Rydberg blockade on a king's graph with vacancies (15 atoms), at detuning Δ = 3

15 atoms sit on a square grid of spacing 1 (dots are empty):
  .  1  2  .  3
  4  5  6  7  8
  9  . 10 11 12
  . 13  . 14 15
A radius of 1.6 blockades 33 pairs. No such pair may be doubly excited. In units of half the Rabi frequency, H = −Σ σˣᵢ − Δk on the allowed configurations, where k counts excited atoms and Δ = 3. Bound the lowest energy E₀.

Bounds, including those on Hψ/ψ, ⟨k⟩ and the cliques' levels, are rounded outwards (lower ones down, upper ones up). Widths come from the printed bounds.

Keeping the blockade only inside the cliques {1,2,5,6}, {3,7,8}, {4,9}, {10,13}, {11,12,14,15} enlarges the space, which can only lower the energy. Each clique is then a superatom whose drive grows as √size, with lowest level −(3 + √(9 + 4×4))/2 = −4, −(3 + √(9 + 4×3))/2 > −3.792 and −(3 + √(9 + 4×2))/2 > −3.562, so E₀ ≥ −2×4 − 3.792 − 2×3.562 = −18.916.

Off-diagonal elements are ≤ 0, so E₀ ≥ min Hψ/ψ for any ψ > 0 (Barta). The N(k) configurations with k excitations leave at most F(k) atoms free to be excited. Take ψ = 1ᵏ. Then Hψ/ψ (last column) is lowest for an excited set that leaves the most free:
k | N | such a set | its free atoms | F | −k − 3k − F ≥
0 | 1 | {} | {1…15} | 15 | −15
1 | 15 | {3} | {1,2,4,5,6,9…15} | 12 | −16
2 | 72 | {3,13} | {1,2,4,5,6,11,12,14,15} | 9 | −17
3 | 136 | {2,3,4} | {10…15} | 6 | −18
4 | 100 | {2,3,4,13} | {11,12,14,15} | 4 | −20
5 | 20 | {1,3,9,10,12} | {} | 0 | −20
So this ψ gives E₀ ≥ −20.00. From above, ψ = 2.5ᵏ weights the rows by N×6.25ᵏ ≈ 1, 93.8, 2813, 33,203, 152,588, 190,735. The unrounded weights give ⟨k⟩ ≥ 4.399, so E₀ ≤ −(3 + 2/2.5)⟨k⟩ ≤ −16.71.

Now let ψ be any function of k. Barta gives E₀ ≥ −19.45 if every ratio r(k) = ψ(k+1)/ψ(k) has F(k)r(k) ≤ 19.45 − 3k − k/r(k−1). Rounding each down:
  r(0) = 19.45/15 → 1.296
  r(1) = (19.45 − 3 − 1/1.296)/12 → 1.306
  r(2) = (19.45 − 6 − 2/1.306)/9 → 1.324
  r(3) = (19.45 − 9 − 3/1.324)/6 → 1.364
  r(4) = (19.45 − 12 − 4/1.364)/4 → 1.129
and finally 19.45 − 15 − 5/1.129 ≈ 0.021 ≥ 0. This is a tridiagonal eigenproblem with squared off-diagonals (k+1)F(k) = 15, 24, 27, 24, 20. Rayleigh's upper bound replaces F(k) by its mean (k+1)N(k+1)/N(k), giving 15, 2²×72/15 ≈ 19.2, 3²×136/72 ≈ 17.0, 4²×100/136 ≈ 11.8, 5²×20/100 ≈ 5.00.

Or each excited atom brings its own factor:
atoms | neighbours | factor | true occupation ≈
3 | 3: {7,8} | 1.64 | 0.70
13 | 13: {9,10} | 1.72 | 0.74
4 | 4: {1,5,9} | 1.67 | 0.86
9 | 9: {4,5,13} | 1.56 | 0.04
15 | 15: {11,12,14} | 1.05 | 0.38
1 | 1: {2,4,5,6} | 1.38 | 0.01
2 | 2: {1,5,6,7} | 1.38 | 0.65
8 | 8: {3,7,11,12} | 1.6 | 0.17
14 | 14: {10,11,12,15} | 1.05 | 0.21
12 | 12: {7,8,11,14,15} | 1.03 | 0.18
5 | 5: {1,2,4,6,9,10} | 0.4 | 0.001
6 | 6: {1,2,5,7,10,11} | 1.21 | 0.21
10 | 10: {5,6,7,11,13,14} | 1.56 | 0.14
7 | 7: {2,3,6,8,10,11,12} | 0.4 | 0.001
11 | 11: {6,7,8,10,12,14,15} | 0.94 | 0.06
Of the 344 configurations, none is worse than the first of these three:
  none excited, all free: −2×1.38 − 1.64 − 1.67 − 2×0.4 − 1.21 − 1.6 − 2×1.56 − 0.94 − 1.03 − 1.72 − 2×1.05 ≥ −18.590
  {2,3,9,10,12} excited, none free: −15 − 1/1.38 − 1/1.64 − 2/1.56 − 1/1.03 ≥ −18.588
  {1,3,9,10,12} excited, none free: −15 − 1/1.38 − 1/1.64 − 2/1.56 − 1/1.03 ≥ −18.588
So E₀ ≥ −18.590, against −20.00 with one factor.

Barta's and Rayleigh's bounds, each optimized separately, with parameters counted after symmetry and widths relative to the 2.5579 that driving provably gains below −15:
  ψ(k), from the two tridiagonal eigenvalues (5 parameters): [−19.4405, −16.7820], 104%
  a factor per excited atom (15 parameters): [−18.5835, −17.5020], 42%
  × a function of k (19 parameters): [−18.2971, −17.5032], 31%
  × a factor per free atom (32 parameters, 0.1 s): [−17.7228, −17.5513], 6.7%
  × pair factors at distance 2 in the blockade graph (62 parameters, 0.5 s): [−17.6582, −17.5538], 4.1%
  eigenvector (all 344 configurations): [−17.5580, −17.5579]

Eigenvectors also give E₀ ≥ −16.4801 at Δ = 2.75 and −18.6548 at 3.25. By concavity in Δ, the ground state's ⟨k⟩ lies between 4(17.5579 − 16.4801) = 4.3112 and 4(18.6548 − 17.5579) = 4.3876. So a measurement finds one of the 20 maximum independent sets with probability ≥ ⟨k⟩ − 4 ≥ 0.3112 (numerically 0.50).